An entropy bound for a polygonal well

(a) A particle in the plane has H = −∇² + N² (ħ²/2m = 1), where N = max[|2y − x|, |−2x − y|, |−2y|]. Enclose its lowest energy E₀.
(b) As in (a), with N = max[|2y − x|, |−4x − y|, |−2y|].
(c) As in (a), with N = max[|2y − x|, |−6x − y|, |−2y|].

Bounds are rounded outwards (lower ones down, upper ones up). Percentage gaps come from the rounded numbers as printed.

(a) Cut the polygon N ≤ 1 into triangles from the origin, which come in opposite pairs. Half of the polygon's sides are
  2y − x = 1 from (0, 1/2) to (−3/5, 1/5): area 3/20, |∇N|² = 5
  −2x − y = 1 from (−3/5, 1/5) to (−1/4, −1/2): area 7/40, |∇N|² = 5
  −2y = 1 from (−1/4, −1/2) to (0, −1/2): area 1/16, |∇N|² = 4
So its area is A = 2(3/20 + 7/40 + 1/16) = 31/40, and |∇N|² has the mean μ = 2(3/4 + 7/8 + 1/4)/(31/40) = 150/31.

The logarithmic Sobolev inequality and Gibbs's principle give βE₀ ≥ 2 + ln(πβ/Z) for every β > 0, where Z = ∫exp(−βN²) = A/β. The best β makes the right side 2. The logarithmic Sobolev bound is E₀ ≥ 2√(π/A) = 2√(40π/31) = 4√310·√π/31 > 4.02.

A maximum exceeds an average, so N² ≥ (1/2)(2y − x)² + (1/2)(−2x − y)² = 5x²/2 + 5y²/2. With that oscillator's matrix M, E₀ ≥ √(tr M + 2√det M) = √(5 + 2√(25/4)) = √10 > 3.16, which is worse.

The state exp(−aN²/2) has the energy μa + 1/a. The best width of the trial state gives E₀ ≤ 2√μ = 2√(150/31) = 10√186/31 < 4.40.

So 4.02 ≤ E₀ ≤ 4.40, a gap of 8.6% of the upper bound. A grid gives about 4.08 (uncertified).

(b) Half of the polygon's sides are
  2y − x = 1 from (0, 1/2) to (−1/3, 1/3): area 1/12, |∇N|² = 5
  −4x − y = 1 from (−1/3, 1/3) to (−1/8, −1/2): area 5/48, |∇N|² = 17
  −2y = 1 from (−1/8, −1/2) to (0, −1/2): area 1/32, |∇N|² = 4
So its area is A = 2(1/12 + 5/48 + 1/32) = 7/16, and |∇N|² has the mean μ = 2(5/12 + 85/48 + 1/8)/(7/16) = 74/7.

The logarithmic Sobolev bound is E₀ ≥ 2√(π/A) = 2√(16π/7) = 8√7·√π/7 > 5.35.

A maximum exceeds an average, so N² ≥ (1/4)(2y − x)² + (3/4)(−4x − y)² = 49x²/4 + 5xy + 7y²/4. With that oscillator's matrix M, E₀ ≥ √(tr M + 2√det M) = √(14 + 2√(243/16)) = √(14 + 9√3/2) > 4.66, which is worse.

The best width of the trial state gives E₀ ≤ 2√μ = 2√(74/7) = 2√518/7 < 6.51.

So 5.35 ≤ E₀ ≤ 6.51, a gap of 18% of the upper bound. A grid gives about 5.76 (uncertified).

(c) Half of the polygon's sides are
  2y − x = 1 from (0, 1/2) to (−3/13, 5/13): area 3/52, |∇N|² = 5
  −6x − y = 1 from (−3/13, 5/13) to (−1/12, −1/2): area 23/312, |∇N|² = 37
  −2y = 1 from (−1/12, −1/2) to (0, −1/2): area 1/48, |∇N|² = 4
So its area is A = 2(3/52 + 23/312 + 1/48) = 95/312, and |∇N|² has the mean μ = 2(15/52 + 851/312 + 1/12)/(95/312) = 1934/95.

The logarithmic Sobolev bound is E₀ ≥ 2√(π/A) = 2√(312π/95) = 4√7410·√π/95 > 6.42.

A maximum exceeds an average, so N² ≥ (1/6)(2y − x)² + (5/6)(−6x − y)² = 181x²/6 + 28xy/3 + 3y²/2. With that oscillator's matrix M, E₀ ≥ √(tr M + 2√det M) = √(95/3 + 2√(845/36)) = √(95/3 + 13√5/3) > 6.43, which is better.

The best width of the trial state gives E₀ ≤ 2√μ = 2√(1934/95) = 2√183730/95 < 9.03.

So 6.43 ≤ E₀ ≤ 9.03, a gap of 29% of the upper bound. A grid gives about 7.58 (uncertified).